Temple and Lehmann bounds for a Woods–Saxon well in the s wave

In the continuum in three dimensions, H = −21∇² + V(r), in MeV and fm, with V(r) = −50/(1 + e^((r − 3)/0.8)). Bound the lowest level E with ℓ = 0, using N-term polynomials in r times r e^(−0.7r) or in r² times r e^(−0.175r²) as reduced radial functions. Errors are relative to the binding energy.

Bounds are rounded outwards (lower ones down, upper ones up), and Temple's parameter ρ is rounded down. Errors and the gap come from the printed numbers.

Temple's bound, E ≥ ⟨H⟩ − σ²/(ρ − ⟨H⟩) with σ² = ⟨H²⟩ − ⟨H⟩², follows from (H − E)(H − ρ) ≥ 0. It needs a ρ above ⟨H⟩ and no higher than the rest of this sector's spectrum. Interval arithmetic shows V ≥ −0.01 − 64.96205625 sech²(0.35r). That Pöschl–Teller potential, a constant plus 21[α²s(s − 1)/sinh²(αr) − α²b(b + 1) sech²(αr)] with α = 0.35, s = 1 and b = 4.55, adds 21[−α²(b − s − 2n)²] to that constant for n nodes. It therefore has its second level at −0.01 + 21[−(0.35·1.55)²] ≈ −6.19, so take ρ = −7. For reference, node counting gives −26.9629672 < E < −26.9629671. The tables give the N-term Ritz upper bound, that state's variance and Temple bound, and Lehmann's lower bound. Brackets give errors from the middle of the node count's interval.

For u = r e^(−0.7r), Hu/u = 29.4/r − 10.29 − 50/(1 + e^(1.25r − 3.75)). ⟨1/r⟩ = 0.7 and ⟨1/(1 + e^(1.25r − 3.75))⟩ ≈ 0.699093, so ⟨H⟩ ≈ −24.6647. The square is 864.36/r² − 605.052/r + 105.8841 − 2940/(r(1 + e^(1.25r − 3.75))) + 1029/(1 + e^(1.25r − 3.75)) + 2500/(1 + e^(1.25r − 3.75))², so ⟨H²⟩ ≈ 847.0728 − 423.5364 + 105.8841 − 1703.9834 + 719.3670 + 1386.8500 ≈ 931.654 and σ² ≈ 323.31. Temple subtracts 323.31/17.665 ≈ 18.30.
With u normalized and ru added, the matrices of 1, H and H² are S ≈ [[1, 2.14286], [2.14286, 6.12245]], H ≈ [[−24.6647, −52.0738], [−52.0738, −105.864]] and G ≈ [[931.654, 1083.27], [1083.27, 3146.84]]. From the unrounded entries, Ritz's equation is λ² + 22.0164λ − 65.7141 ≈ 0. Lehmann's bound, the best Temple bound in the span, is the root below ρ of det(G − ρH − λ(H − ρS)), here λ² − 141.604λ − 5007.74 ≈ 0.
N | Ritz | its σ² | its Temple bound | Lehmann
1 | −24.6 (8.8%) | 323 | −43.0 (59%) | −43.0 (59%)
2 | −24.6 (8.8%) | 357 | −44.9 (67%) | −29.4 (9.0%)
3 | −26.21 (2.8%) | 45.6 | −28.6 (6.1%) | −27.71 (2.8%)
4 | −26.82 (0.53%) | 38.1 | −28.8 (6.8%) | −27.60 (2.4%)
6 | −26.876 (0.32%) | 27.1 | −28.3 (5.0%) | −27.15 (0.69%)
8 | −26.9541 (0.033%) | 3.73 | −27.15 (0.69%) | −27.030 (0.25%)
At N = 8 (1.7 s), the Ritz state's innermost 1% of probability carries 74% of σ², and its outermost 1% carries 6%.

For u = r e^(−0.175r²), Hu/u = 22.05 − 2.5725r² − 50/(1 + e^(1.25r − 3.75)). ⟨r²⟩ = 30/7 ≈ 4.28571429 and ⟨1/(1 + e^(1.25r − 3.75))⟩ ≈ 0.759116091, so ⟨H⟩ ≈ −26.9308046. The square is 486.2025 − 113.44725r² + 6.61775625r⁴ − 2205/(1 + e^(1.25r − 3.75)) + 257.25r²/(1 + e^(1.25r − 3.75)) + 2500/(1 + e^(1.25r − 3.75))², so ⟨H²⟩ ≈ 486.2025 − 486.2025 + 202.5844 − 1673.8510 + 681.8353 + 1515.9207 ≈ 726.4894 and σ² ≈ 1.2212. Temple subtracts 1.2212/19.931 ≈ 0.06127.
Adding r²u gives S ≈ [[1, 4.28571], [4.28571, 30.6122]], H ≈ [[−26.9308, −116.774], [−116.774, −502.613]] and G ≈ [[726.489, 3168.63], [3168.63, 14221.1]]. From the unrounded entries, Ritz's equation is λ² + 26.63206λ − 8.195492 ≈ 0. Lehmann's is λ² + 22.22016λ − 128.7582 ≈ 0.
N | Ritz | its σ² | its Temple bound | Lehmann
1 | −26.9308 (0.12%) | 1.22 | −26.993 (0.11%) | −26.993 (0.11%)
2 | −26.9363 (0.099%) | 1.232 | −26.999 (0.13%) | −26.991 (0.10%)
3 | −26.9537 (0.034%) | 0.644 | −26.986 (0.085%) | −26.982 (0.071%)
4 | −26.96263 (0.0013%) | 0.0326 | −26.9643 (0.0049%) | −26.9643 (0.0049%)
6 | −26.962936 (0.00012%) | 0.00462 | −26.96317 (0.00075%) | −26.96315 (0.00068%)
8 | −26.962952 (0.000056%) | 0.00312 | −26.96311 (0.00053%) | −26.96310 (0.00049%)
At N = 8 (1.8 s), the Ritz state's innermost 1% of probability carries 25% of σ², and its outermost 1% carries 17%. The node count's ρ = −2.5 would take Lehmann's bound to −26.963056 (0.00033%).

With ρ = −7, the tables give at best −26.96310 ≤ E ≤ −26.962952, a gap of 0.00055%.